Eight neutrons in the 0k17/2 shell with an attraction in J = 14 pairs alone: bounds on the lowest I = 1 level

Eight neutrons occupy one j = 17/2 orbit, a finite basis of 18 states. In MeV,
H = −n₁₄,
where n_J counts the pairs of angular momentum J = 0, 2, …, 16. The lowest level thus has as many J = 14 pairs as its quantum numbers permit. Bound E, the lowest of the ten levels with total spin I = 1.

Bounds are rounded outwards (lower ones down, upper ones up), and the certificate's collected terms down. Gaps and percentages come from the printed numbers.

⟨H⟩ depends only on the mean n_J ≥ 0, so minimizing it under any conditions that every state obeys bounds E from below. There are 8·7/2 = 28 pairs, so E ≥ 28·(−1) = −28. Written as a sum over pairs, I² fixes X = 6 n₂ + 20 n₄ + 42 n₆ + 72 n₈ + 110 n₁₀ + 156 n₁₂ + 210 n₁₄ + 272 n₁₆ at I(I + 1) + 8·6·j(j + 1) = 2 + 3876 = 3878. These sum rules give −18.467, at n₀ = 143/15 and n₁₄ = 277/15.

The square of the rank-k multipole operator (k = 2, …, 17) can't be negative. Recoupled into pairs, it is G_k = 8 + 2 Σ R_k(J) n_J ≥ 0, with R_k(J) = −18{17/2 17/2 J; 17/2 17/2 k} (a 6j symbol). With v particles unpaired (the seniority), the quasi-spin Casimir gives n₀ = (8 − v)(12 − v)/36. The levels divide into 4 with v = 6 and 6 with v = 8, so n₀ ≤ 1/3.

Of these 17 inequalities the minimum violates eight. Each step imposes the violated one that raises the bound most. Only the closest runners-up are named, and bounds come from the unrounded minima.
1. G₃ = 8 − (9044 n₀ + 7091 n₂ + 3241 n₄ − 994 n₆ − 3766 n₈ − 3595 n₁₀ − 329 n₁₂ + 3640 n₁₄ + 1904 n₁₆)/4522 is −25.9 there. Imposing G₃ ≥ 0 gives E ≥ −15.562, at n₆ ≈ 9.52, n₈ ≈ 2.92 and n₁₄ ≈ 15.56. In its place, G₁₇ (which was −11) would give −17.579, G₉ (which was −24) would give −17.807 and n₀ ≤ 1/3 would give −18.197.
2. G₉ = 8 − (222870 n₀ − 47265 n₂ − 38985 n₄ + 72885 n₆ − 66921 n₈ + 48371 n₁₀ − 43813 n₁₂ + 78416 n₁₄ + 11084 n₁₆)/111435 is −7.42 there. Imposing G₉ ≥ 0 gives E ≥ −15.261, at n₄ ≈ 2.75, n₆ ≈ 3.37, n₈ ≈ 6.62 and n₁₄ ≈ 15.26. In its place, G₄ (which was −0.48) would give −15.507.
3. G₁₀ ≈ 8 + 2 n₀ − 0.7074 n₂ + 0.1316 n₄ + 0.2212 n₆ − 0.3931 n₈ + 0.4317 n₁₀ − 0.3031 n₁₂ − 0.4883 n₁₄ − 0.0354 n₁₆ is −0.95 there. Imposing G₁₀ ≥ 0 gives E ≥ −15.045, at n₀ ≈ 1.07, n₄ ≈ 1.73, n₆ ≈ 1.57, n₈ ≈ 8.59 and n₁₄ ≈ 15.04. In its place, G₈ (which was −2.1) would give −15.150.
4. Imposing n₀ ≤ 1/3 gives E ≥ −14.970, at n₀ = 1/3, n₄ ≈ 2.90, n₆ ≈ 2.17, n₈ ≈ 6.68, n₁₀ ≈ 0.948 and n₁₄ ≈ 14.97. In its place, G₁₁ (which was −1.2) would give −15.004.
5. G₈ = 8 + (74290 n₀ − 3335 n₂ − 26795 n₄ + 23035 n₆ − 2291 n₈ − 14603 n₁₀ + 21553 n₁₂ − 23888 n₁₄ − 8636 n₁₆)/37145 is −2.5 there. Imposing G₈ ≥ 0 gives E ≥ −14.384, at n₀ = 1/3, n₄ ≈ 2.44, n₆ ≈ 3.23, n₈ ≈ 6.00, n₁₀ ≈ 0.231, n₁₂ ≈ 1.38 and n₁₄ ≈ 14.38.
Now all 17 hold. For a certificate, subtract the conditions with rounded multipliers, collect terms, and give all 28 pairs the lowest coefficient:
H ≥ H − 0.08221 G₃ − 0.4354 G₉ − 0.6765 G₁₀ − 0.7882 (1/3 − n₀) − 0.2347 G₈ + 0.0007006 (X − 3878)
≥ −14.41015 + 0.00102 n₀ + 0.44809 n₂ + 0.00090 n₄ + 0.00097 n₆ + 0.00093 n₈ + 0.00092 n₁₀ + 0.00095 n₁₂ + 0.00094 n₁₄ + 0.34699 n₁₆
≥ −14.41015 + 28·0.00090 ≥ −14.385. The unrounded certificate, which isn't printed, proves the stronger −14.384.
Leaving out one group at a time, the linear program falls to −16.994 without the odd-rank G_k, to −15.261 without the even-rank G_k and to −14.697 without seniority.

Trial states in this sector bound E from above. One of greatest G₂, with n_J ≈ 0.06, 1.69, 2.25, 3.28, 3.10, 3.82, 3.95, 4.06, 5.78, gives E ≤ −4.061. The best I = 1 vector in 1,502 determinants (0.9 s), with n_J ≈ 0.04, 0.69, 1.96, 3.26, 3.78, 3.31, 4.72, 7.42, 2.82, gives E ≤ −7.415. The best vector's excess of 6.970 MeV over −14.385 comes from the certificate's terms (multiplier times value in the unrounded state), led by 0.6765·3.37 for G₁₀ (33%), 0.4354·3.95 for G₉ (25%), 0.2347·4.41 for G₈ (15%), 0.34609·2.82 for n₁₆ (14%) and 0.08221·5.11 for G₃ (6%).

For O of the form a†a†a† (T1) or a†a†a (T2), the three-body terms of O†O + OO† ≥ 0 cancel, which leaves 46 matrix conditions on the n_J, of size ≤ 9. Step 5 violates 31, above all T2 at rank 15/2. That one implies 39 n₀ − 36 n₂ − 16 n₄ + 42 n₆ + 22 n₈ + 55 n₁₀ + 45 n₁₂ − 43 n₁₄ − 5 n₁₆ ≥ 0, where step 5 has −302, and this cut alone gives −12.146. With all 46, a minimum (uncertified) has n_J ≈ 0.00, 0.43, 1.86, 4.39, 3.82, 1.66, 3.90, 10.65, 1.29.
conditions | E ≥ | gap | time
sum rules | −18.467 | 524% | <1 ms
linear program | −14.384 | 331% | 3 ms
+ T1 | −12.206 | 227% | 40 ms
+ T2 | −10.649 | 153% | 90 ms
Gaps to the upper bound are shares of the 2.108 MeV of binding below −5.307, the mean energy of all states. So −10.649 ≤ E ≤ −7.415 MeV, with the lower bound from the T2 row, whose own certificate isn't printed.

Nearby spins have these numbers of levels, two lower bounds and upper bound.
I | levels | linear program | + T1, T2 | E ≤
0 | 12 | −14.696 | −10.646 | −8.062
1 | 10 | −14.384 | −10.649 | −7.415
2 | 32 | −14.699 | −10.644 | −8.928
3 | 30 | −14.677 | −10.635 | −7.650
4 | 51 | −14.705 | −10.624 | −9.613
5 | 48 | −14.684 | −10.610 | −8.343
6 | 66 | −14.716 | −10.593 | −8.784
7 | 61 | −14.690 | −10.574 | −8.782
The ground state lies at or below −9.613. Run on all 40 possible spins, listed or not, the linear program excludes none. Adding T1 and T2 leaves I ≤ 24, the least bound among the rest being −9.611 at I = 25.